Order of two Bloch levels at M in a tetragonal lattice with space group P4̄2c

A particle in the infinite continuum has H = −∇² + V, with

V = 0.2 C₁ − 0.2 C₂ + 0.2 C₃
C₁ = cos x + cos y
C₂ = cos x sin z − cos y sin z
C₃ = sin x sin y sin 2z

The coordinates are the phases bᵢ·r of the cell's reciprocal basis, so ∇² = ∂x² + ∂y² + 0.75∂z², with energies in units of ħ²b₁²/2m. Reciprocal vectors G = (h, j, l) have integer entries, and |G|² = h² + j² + 0.75l².

At Bloch vector k = (1/2, 1/2, 0), sector A is even under (x, y, z) → (−y, −x, z + π) and (−y, x, −z). Sector B is even under (−y, −x, z + π), and odd under (y, −x, −z). Bound their lowest levels, E_A and E_B, and Δ = E_B − E_A.

Bounds are rounded outwards (lower ones down, upper ones up). Percentages and bounds on Δ come from the printed numbers.

Term by term V ≥ −(0.2×2 + 0.2×2 + 0.2×1) = −1, and subdividing the cell proves V ≥ v = −0.418.

Sector A has symmetrized waves of kinetic energy 0.5, 2.5, 3.25, …, of which eleven are needed.

function | kinetic energy t | mean square
f₁ = cos(x/2) cos(y/2) | 0.5 | 1/4
f₂ = cos(3x/2) cos(y/2) + cos(x/2) cos(3y/2) | 2.5 | 1/2
f₃ = cos(3x/2) cos(y/2) sin z − cos(x/2) cos(3y/2) sin z | 3.25 | 1/4
f₄ = sin(x/2) sin(y/2) sin 2z | 3.5 | 1/8
f₅ = cos(3x/2) cos(3y/2) | 4.5 | 1/4
f₆ = sin(3x/2) sin(y/2) sin 2z + sin(x/2) sin(3y/2) sin 2z | 5.5 | 1/4
f₇ = cos(5x/2) cos(y/2) + cos(x/2) cos(5y/2) | 6.5 | 1/2
f₈ = cos(5x/2) cos(y/2) sin z − cos(x/2) cos(5y/2) sin z | 7.25 | 1/4
f₉ = sin(3x/2) sin(3y/2) sin 2z | 7.5 | 1/8
f₁₀ = sin(5x/2) sin(y/2) sin 2z + sin(x/2) sin(5y/2) sin 2z | 9.5 | 1/4
f₁₁ = sin(5x/2) sin(3y/2) sin 2z + sin(3x/2) sin(5y/2) sin 2z | 11.5 | 1/4

C₁f₁ = f₁ + (1/2) f₂
C₂f₁ = (1/2) f₃
C₃f₁ = (1/4) f₄ + (1/4) f₆ + (1/4) f₉
Vf₁ = 0.2 f₁ + 0.1 f₂ − 0.1 f₃ + 0.05 f₄ + 0.05 f₆ + 0.05 f₉
C₁f₂ = f₁ + (1/2) f₂ + f₅ + (1/2) f₇
C₂f₂ = −(1/2) f₃ + (1/2) f₈
C₃f₂ = −(1/2) f₄ − (1/4) f₆ + (1/4) f₁₀ + (1/4) f₁₁
Vf₂ = 0.2 f₁ + 0.1 f₂ + 0.1 f₃ − 0.1 f₄ + 0.2 f₅ − 0.05 f₆ + 0.1 f₇ − 0.1 f₈ + 0.05 f₁₀ + 0.05 f₁₁

So f₁ has energy θ = 0.5 + 0.2 = 0.7, and squared couplings (after normalization) w₂ = 0.1²×2 = 0.02, w₃ = 0.1² = 0.01, w₄ = 0.05²/2 = 0.00125, w₆ = 0.05² = 0.0025 and w₉ = 0.05²/2 = 0.00125. Orthogonal to f₁ and f₂, H ≥ t + v ≥ 3.25 − 0.418 = 2.832. So E = 0.6828 is a lower bound if the Schur complement of H − E on f₁ and f₂ is nonnegative. Each other function lowers that by at most the product of its couplings over t + v − E, which leaves 1/4 × [[a, b], [b, c]], with
a = 0.0172 − 0.01/2.1492 − 0.00125/2.3992 − 0.0025/4.3992 − 0.00125/6.3992 ≥ 0.01126
c = 3.8344 − 0.01/2.1492 − 0.005/2.3992 − 0.04/3.3992 − 0.0025/4.3992 − 0.02/5.3992 − 0.01/6.1492 − 0.0025/8.3992 − 0.0025/10.3992 ≥ 3.80945
|b| = |0.2 + 0.01/2.1492 + 0.0025/2.3992 + 0.0025/4.3992| ≤ 0.20627
As a > 0 and ac ≥ b², E_A ≥ 0.6828. From above, f₁ + u f₂ has energy (0.7 + 0.4 u + 5.2 u²)/(1 + 2 u²), and u = −0.052 gives E_A ≤ 0.6896.

Sector B starts at t = 0.5, 2.5, 3.25, …, of which eleven are needed.

function | t | mean square
g₁ = sin(x/2) sin(y/2) | 0.5 | 1/4
g₂ = sin(3x/2) sin(y/2) + sin(x/2) sin(3y/2) | 2.5 | 1/2
g₃ = sin(3x/2) sin(y/2) sin z − sin(x/2) sin(3y/2) sin z | 3.25 | 1/4
g₄ = cos(x/2) cos(y/2) sin 2z | 3.5 | 1/8
g₅ = sin(3x/2) sin(3y/2) | 4.5 | 1/4
g₆ = cos(3x/2) cos(y/2) sin 2z + cos(x/2) cos(3y/2) sin 2z | 5.5 | 1/4
g₇ = sin(5x/2) sin(y/2) + sin(x/2) sin(5y/2) | 6.5 | 1/2
g₈ = sin(5x/2) sin(y/2) sin z − sin(x/2) sin(5y/2) sin z | 7.25 | 1/4
g₉ = cos(3x/2) cos(3y/2) sin 2z | 7.5 | 1/8
g₁₀ = cos(5x/2) cos(y/2) sin 2z + cos(x/2) cos(5y/2) sin 2z | 9.5 | 1/4
g₁₁ = cos(5x/2) cos(3y/2) sin 2z + cos(3x/2) cos(5y/2) sin 2z | 11.5 | 1/4

C₁g₁ = −g₁ + (1/2) g₂
C₂g₁ = (1/2) g₃
C₃g₁ = (1/4) g₄ − (1/4) g₆ + (1/4) g₉
Vg₁ = −0.2 g₁ + 0.1 g₂ − 0.1 g₃ + 0.05 g₄ − 0.05 g₆ + 0.05 g₉
C₁g₂ = g₁ − (1/2) g₂ + g₅ + (1/2) g₇
C₂g₂ = (1/2) g₃ + (1/2) g₈
C₃g₂ = (1/2) g₄ − (1/4) g₆ − (1/4) g₁₀ + (1/4) g₁₁
Vg₂ = 0.2 g₁ − 0.1 g₂ − 0.1 g₃ + 0.1 g₄ + 0.2 g₅ − 0.05 g₆ + 0.1 g₇ − 0.1 g₈ − 0.05 g₁₀ + 0.05 g₁₁

Here θ = 0.5 − 0.2 = 0.3, and w₂ = 0.1²×2 = 0.02, w₃ = 0.1² = 0.01, w₄ = 0.05²/2 = 0.00125, w₆ = 0.05² = 0.0025 and w₉ = 0.05²/2 = 0.00125. Keeping g₁ and g₂, with E = 0.2859 below 3.25 − 0.418:
a = 0.0141 − 0.01/2.5461 − 0.00125/2.7961 − 0.0025/4.7961 − 0.00125/6.7961 ≥ 0.00902
c = 4.2282 − 0.01/2.5461 − 0.005/2.7961 − 0.04/3.7961 − 0.0025/4.7961 − 0.02/5.7961 − 0.01/6.5461 − 0.0025/8.7961 − 0.0025/10.7961 ≥ 4.20593
|b| = |0.2 − 0.01/2.5461 − 0.0025/2.7961 − 0.0025/4.7961| ≤ 0.19466
As a > 0 and ac ≥ b², E_B ≥ 0.2859. From above, g₁ + u g₂ has energy (0.3 + 0.4 u + 4.8 u²)/(1 + 2 u²), and u = −0.047 gives E_B ≤ 0.2906.

So far −0.4037 ≤ Δ ≤ −0.3922, which already puts B lower. Now let P project on a sector's n functions of least kinetic energy, listed above or not. Ritz's upper bound ignores the rest. Schur's lower bound keeps the couplings to them, but lowers V to −0.418 among them. Aronszajn's lowers W = V + 0.418 ≥ 0 to WP(PWP)⁻¹PW, and also bounds the second level, which Temple's inequality needs.

sector | n | Ritz (upper) | Schur | Aronszajn | Temple | (upper − best lower)/splitting | time
A | 1 | 0.700 | 0.679 | 0.680 | 0.675 | 5.0% | 4 ms
A | 4 | 0.6854 | 0.6838 | 0.6839 | 0.6823 | 0.38% | 4 ms
A | 9 | 0.68426 | 0.68403 | 0.68404 | 0.68353 | 0.055% | 4 ms
A | 21 | 0.6840547 | 0.6840531 | 0.6840531 | 0.6840456 | 0.00040% | 6 ms
B | 1 | 0.300 | 0.283 | 0.284 | 0.281 | 4.0% | 4 ms
B | 4 | 0.2874 | 0.2863 | 0.2863 | 0.2850 | 0.28% | 4 ms
B | 9 | 0.28660 | 0.28637 | 0.28637 | 0.28588 | 0.058% | 4 ms
B | 21 | 0.2863894 | 0.2863881 | 0.2863881 | 0.2863827 | 0.00033% | 5 ms

Hence −0.3976666 ≤ Δ ≤ −0.3976637, and B is lower. Among all the levels at this k (uncertified), E_A is band 4 and E_B is band 1.

First-order perturbation theory gives Δ = −0.4. Second order gives 0.7 − 0.02/2 − 0.01/2.75 − 0.00125/3 − 0.0025/5 − 0.00125/7 ≈ 0.68527 for A, which is provably too high, by about 0.31% of |Δ|. For B it gives 0.3 − 0.02/2 − 0.01/2.75 − 0.00125/3 − 0.0025/5 − 0.00125/7 ≈ 0.28527, which is provably too low, by about 0.28% of |Δ|.

Against E_B ≈ 0.2863882 (from a more precise calculation), at n = 9 the Ritz value, 0.2865975, is 0.0002093 too high and the Schur bound, 0.2863749, is 0.0000133 too low. The omitted part of the state has mean kinetic energy 7.5 and mean potential 0.005 (uncertified), where the bound assumes −0.418. Giving every omitted function the least of their kinetic energies, 6.5, makes the Schur bound 0.2863378, which multiplies its error by 3.8. Using the floor −1 instead makes the Schur bound 0.2863538, which multiplies its error by 2.6.